Gap of a valence-bond solid of spins 2 and 5/2

An infinite chain repeats the sites A, B, C, D, of spins 2, 2, 5/2, 5/2. H = Σhᵢ has 4P(4) on AB, P(5/2) + P(7/2) + P(9/2) on BC, 3P(4) + 3P(5) on CD and 2P(5/2) + 2P(7/2) + 2P(9/2) on DA, where P(J) projects two neighbours on total spin J. Bound the bulk gap Δ.

All bounds are rounded outwards (lower ones down, upper ones up). The percentage width comes from the printed bounds, as does the percentage after “at least”, which is rounded down.

The ground state Ω has n = 1, 3, 2, 3 spin-½ singlets on AB, BC, CD, DA, which caps J at 3, 3/2, 3, 3/2, and is unique by the AKLT argument. With x = Sᵢ·Sᵢ₊₁:
AB: J = 0, 1, 2, 3, 4 has x = −6, −5, −3, 0, 4, so h = (x + 6)(x + 5)(x + 3)x/630
BC: J = 1/2, 3/2, 5/2, 7/2, 9/2 has x = −7, −11/2, −3, 1/2, 5, so h = (x + 7)(2x + 11)(6x² − 41x + 75)/5040
CD: J = 0, 1, 2, 3, 4, 5 has x = −35/4, −31/4, −23/4, −11/4, 5/4, 25/4, so h = −(4x + 35)(4x + 31)(4x + 23)(4x + 11)(8x − 55)/9676800
DA: J = 1/2, 3/2, 5/2, 7/2, 9/2 has x = −7, −11/2, −3, 1/2, 5, so h = (x + 7)(2x + 11)(6x² − 41x + 75)/2520

Upper bounds. The single mode ΣuᵢSᵢᶻΩ is orthogonal to Ω. Sᵢᶻ raises a bond's total spin J by at most 1, so the bond costs K|uᵢ − uᵢ₊₁|², with K the product of the top J's probability, the mean squared matrix element and the first penalty. Correlations are ⟨SᵢᶻSⱼᶻ⟩ = (Sᵢ+1)(Sⱼ+1)/3 times −n/(n+2) for each bond between.
bond | J: probability | squared element | K | −n/(n+2)
AB | 0: 1/10, 1: 27/100, 2: 7/20, 3: 7/25 | 3 → 4: 3/7 | 12/25 | −1/3
BC | 1/2: 8/15, 3/2: 7/15 | 3/2 → 5/2: 6/5 | 14/25 | −3/5
CD | 0: 1/8, 1: 63/200, 2: 7/20, 3: 21/100 | 3 → 4: 20/21 | 3/5 | −1/2
DA | 1/2: 8/15, 3/2: 7/15 | 3/2 → 5/2: 6/5 | 28/25 | −3/5
For uᵢ = (−1)ⁱ a cell has energy 276/25 and squared norm 5383/141, so Δ ≤ 0.290. Multiplying uᵢ by 1, 2, 3, 1 on A, B, C, D changes these to 162/5 and 17500/141, so Δ ≤ 0.262. Optimizing a plane wave that alters Ω's matrix-product tensors on 1, 2, 3 sites (27, 152, 632 parameters, 3 s) gives Δ ≤ 0.256, 0.202, 0.196 at a phase per cell of 0. On 2 sites, waves with Sᶻ = 0, 1, 2 give 0.202, 0.202, 0.570.

On three sites the penalized spins of the two bonds overlap by 6j symbols. The lowest sectors of h₁ + h₂ with several states in which both bonds can be penalized:
sites | total spin | bond spins | overlaps | least nonzero level
ABC | 3/2 | 4 × 5/2,7/2 | [[3√30/70,√10/70]] | (E − 1)(35E² − 175E + 132) = 0, E = 0.9257
ABC | 5/2 | 4 × 5/2,7/2,9/2 | [[9√15/70,8√5/105,1/42]] | (E − 1)²(245E² − 1225E + 708) = 0, E = 0.6669
ABC | 7/2 | 4 × 5/2,7/2,9/2 | [[3√11/14,√66/21,√15/42]] | 2/7
BCD | 2 | 5/2,7/2,9/2 × 4 | [[9√15/70], [8√5/105], [1/42]] | (E − 1)²(245E² − 980E + 531) = 0, E = (70 − √2245)/35
BCD | 3 | 5/2,7/2,9/2 × 4,5 | [[3√10/14,√165/42], [13√2/42,√33/63], [√22/42,√3/126]] | (E − 1)(686E⁴ − 5488E³ + 13517E² − 10164E + 1485) = 0, E = 0.1909
BCD | 4 | 5/2,7/2,9/2 × 4,5 | [[√22/14,√77/14], [3√10/14,√35/21], [3√2/14,√7/42]] | (E − 1)(E − 4)(98E² − 392E + 253) = 0, E = (28 − √278)/14
CDA | 2 | 4 × 5/2,7/2,9/2 | [[9√15/70,8√5/105,1/42]] | (E − 2)²(245E² − 1225E + 1062) = 0, E = 1.116
CDA | 3 | 4,5 × 5/2,7/2,9/2 | [[3√10/14,13√2/42,√22/42], [√165/42,√33/63,√3/126]] | (E − 2)(343E⁴ − 3430E³ + 11116E² − 12705E + 2970) = 0, E = 0.3101
CDA | 4 | 4,5 × 5/2,7/2,9/2 | [[√22/14,3√10/14,3√2/14], [√77/14,√35/21,√7/42]] | (E − 2)(E − 5)(49E² − 245E + 253) = 0, E = (35 − √213)/14
DAB | 3/2 | 5/2,7/2 × 4 | [[3√30/70], [√10/70]] | (E − 2)(35E² − 210E + 264) = 0, E = 1.793
DAB | 5/2 | 5/2,7/2,9/2 × 4 | [[9√15/70], [8√5/105], [1/42]] | (E − 2)²(245E² − 1470E + 1416) = 0, E = 1.205
DAB | 7/2 | 5/2,7/2,9/2 × 4 | [[3√11/14], [√66/21], [√15/42]] | (E − 2)²(49E² − 294E + 132) = 0, E = (21 − √309)/7
Over all sectors, listed or not, the nonzero levels are at least 2/7 on ABC; 0.1909 on BCD; 0.3101 on CDA; 0.4888 on DAB. As H² ≥ Σ(hᵢ + hᵢ₊₁)² − Σhᵢ², and h² is at most its largest weight times h, H² ≥ γH holds with γ, set by AB, equal to 0.4888 + 2/7 − 4, which is not positive.

Lower bounds. Let εₘ be the least nonzero level of m consecutive terms with open ends. Terms more than 1 apart commute, so their products are ≥ 0, and ‖h‖ ≤ 4. Squaring the block and adding its translates, as Knabe did, then gives Δ ≥ (mεₘ − 4)/(m − 1), which no length below makes positive. More flexibly, a semidefinite program makes Σᵢⱼhᵢhⱼ/(m − |i − j|) − γΣhᵢ/m + Y⊗1 − 1⊗Y ≥ 0 on the block, where Y acts on the excited states of m − 1 terms, within each total spin. Over all translates Y cancels and only distant products are missing, so H² ≥ γH and Δ ≥ γ.
m | largest matrix | εₘ ≥ | its total spin and sites | unknowns in Y | γ | seconds
2 | 5 | 0.1909 | 3, BCD | 9 | fails (≈ −1.4) | 0.1
3 | 20 | 0.1859 | 2, ABCD | 172 | fails (≈ −0.030) | 0.4
4 | 95 | 0.2064 | 7/2, DABCD | 3354 | 0.160 | 13
5 | 470 | 0.2085 | 1, CDABCD | – | not run | 2

What mattered at m = 4. Each version of that inequality is limited by a worst block state (uncertified), whose products at distance 0, 1, … add up to about the best γ, in units of its energy. With Y = 0 it has 25, 55, 10, 10% of its energy on successive terms, whereas Y forces equal shares, on average over where the block starts.
version | % of its energy in the leading parts of h | products by distance | γ
Y = 0 | DA(5/2): 45, CD(4): 24, DA(7/2): 10, AB(4): 10, the rest: 11 | 2.359, −2.888, 0.272, 0.008 | none
no products beyond distance 1 | DA(5/2): 29, BC(5/2): 23, CD(4): 20, AB(4): 12, the rest: 16 | 2.180, −2.591 | none
full | BC(5/2): 45, DA(5/2): 20, CD(4): 20, AB(4): 8, the rest: 7 | 1.905, −2.022, 0.268, 0.010 | 0.160

So 0.160 ≤ Δ ≤ 0.196, a width of 18% of the upper bound. The bound from the best explicit u above is too high by at least 33%.